The one-dimensional soft-Coulomb model of [He–H–He–H]³⁺

Three electrons on a continuous line repel by w(r) = 1/√(r² + 1), in atomic units. Fixed nuclei of charges 2, 1, 2 and 1 at x = −4, −1, 2 and 4 attract each with v(x) = −2/√((x + 4)² + 1) − 1/√((x + 1)² + 1) − 2/√((x − 2)² + 1) − 1/√((x − 4)² + 1). E is the lowest doublet, and E′ the lowest quartet. Nuclear repulsion is not included.

Bounds, including those on v, orbital energies and Onsager's cost, are rounded outwards (lower ones down, upper ones up). Gaps and the percentage recovered come from the printed numbers.

Cutting the line at ±10 with Neumann conditions can only lower E, and v ≥ −0.677 outside. With one, two or three electrons out there, their repulsion dropped and the rest bounded as below, the energy is at least −4.801 − 0.677 = −5.478, −2.649 − 2 × 0.677 = −4.003 or −3 × 0.677 = −2.031. So a lower bound for |x| < 10 holds on the whole line, up to −5.478.

At the nuclei, v(−4) = −2 − 1/√10 − 2/√37 − 1/√65 = −2.769, v(−1) = −2/√10 − 1 − 2/√10 − 1/√26 = −2.461, v(2) = −2/√37 − 1/√10 − 2 − 1/√5 = −3.092 and v(4) = −2/√65 − 1/√26 − 2/√5 − 1 = −2.339. Inside the cuts, orbitals 1 to 5 have energies of at least −2.649, −2.350, −2.142, −1.878, −1.545. Dropping w gives E ≥ −2 × 2.649 − 2.350 = −7.648.

Onsager: w is positive definite, so the three electrons with countercharges 0.8, 0.5, 1.1 and 0.4 at −4, −1, 2 and 4 have energy ≥ 0, self-terms included. In place of their repulsion, v becomes −1.2/√((x + 4)² + 1) − 0.5/√((x + 1)² + 1) − 0.9/√((x − 2)² + 1) − 0.6/√((x − 4)² + 1), at a cost of ½(3 + 0.8² + 0.5² + 1.1² + 0.4²)w(0) + 0.44w(2) + 0.95w(3) + 0.2w(5) + 0.88w(6) + 0.32w(8) ≤ 3.351. The new levels inside the cuts give E ≥ −2 × 1.297 − 1.243 − 3.351 = −7.188, recovering 43% of w's effect (about 1.08).

A preliminary trial state gives E ≤ −6.57. Bazley's inequality w ≥ P[P(w + c)⁻¹P]⁻¹P − c holds for any projection P and shift c > 0. If P keeps the orbital products with energy under the cutoff −6.57 + 3c, all others stay at or above −6.57, and a finite matrix gives the bound. Projected singly, the pairs in the orbitals (1,1,2), even or odd under exchange, would trade means for harmonic means:
pair | number | ⟨w⟩ | 1/⟨1/(w + 0.2)⟩ − 0.2
(1,1) even | 1 | 0.719 | 0.657
(1,2) odd | 1.5 | 0.233 − 0.014 ≈ 0.219 | 0.204
(1,2) even | 0.5 | 0.233 + 0.014 ≈ 0.247 | 0.214
First order is about −7.648 + 0.719 + 1.5 × 0.219 + 0.5 × 0.247 ≈ −6.477. The cutoff −5.97 keeps 39 doublets and gives −6.579. The best trial state's main configurations in the first eight orbitals have these uncertified weights.
orbitals | energy | in that matrix's lowest state | in the best trial state
(1,1,2) | −2 × 2.649 − 2.350 = −7.648 | 0.8604 | 0.8525
(1,1,3) | −2 × 2.649 − 2.142 = −7.440 | 0.0846 | 0.0838
(1,2,4) | −2.649 − 2.350 − 1.878 = −6.877 | 0.0202 | 0.0223
(1,1,4) | −2 × 2.649 − 1.878 = −7.176 | 0.0100 | 0.0101
(2,3,3) | −2.350 − 2 × 2.142 = −6.634 | 0.0073 | 0.0084
(1,2,5) | −2.649 − 2.350 − 1.545 = −6.544 | 0.0054 | 0.0067
(2,3,4) | −2.350 − 2.142 − 1.878 = −6.370 | 0.0023 | 0.0029
all others | – | 0.0098 | 0.0133

Rayleigh–Ritz with walls at ±10 gives upper bounds, and gaps are relative to w's effect, 1.08.
c | cutoff | Neumann states | lower | upper | gap | time
0.2 | −5.97 | 39 | −6.5787 | −6.5687 | 0.93% | 30 ms
0.5 | −5.07 | 113 | −6.5743 | −6.5712 | 0.29% | 40 ms
1 | −3.57 | 387 | −6.57268 | −6.57194 | 0.069% | 90 ms
2 | −0.57 | 1467 | −6.572228 | −6.572132 | 0.0089% | 1.1 s
So −6.572228 ≤ E ≤ −6.572132. The trial state has ⟨Σw⟩ ≈ 1.00 and largest natural occupations 1.963, 1.000, 0.032, 0.004, with 0.90, 0.30, 1.41 and 0.39 electrons nearest to x = −4, −1, 2 and 4.

The same method encloses the other state.
state | bound without w (inside the cuts) | main orbitals and weight | lower | upper | minus E
lowest quartet | −7.141 | (1,2,3), 95% | −6.304360 | −6.304348 | [0.267772, 0.267880]

Moving the four nuclei gives:
spacings | nuclear repulsion | that plus E | E′ − E
2, 2, 1 | 4.8817 | [−2.94305, −2.94271] | [0.51120, 0.51168]
2.5, 2.5, 1.5 | 3.9261 | [−3.19658, −3.19630] | [0.35270, 0.35305]
3, 3, 2 | 3.2611198 | [−3.311109, −3.311012] | [0.267772, 0.267880]
3.5, 3.5, 2.5 | 2.7811 | [−3.36148, −3.36079] | [0.22070, 0.22148]
4.5, 4.5, 3.5 | 2.1424 | [−3.4020, −3.4002] | [0.17009, 0.17199]
The total falls at each step outwards.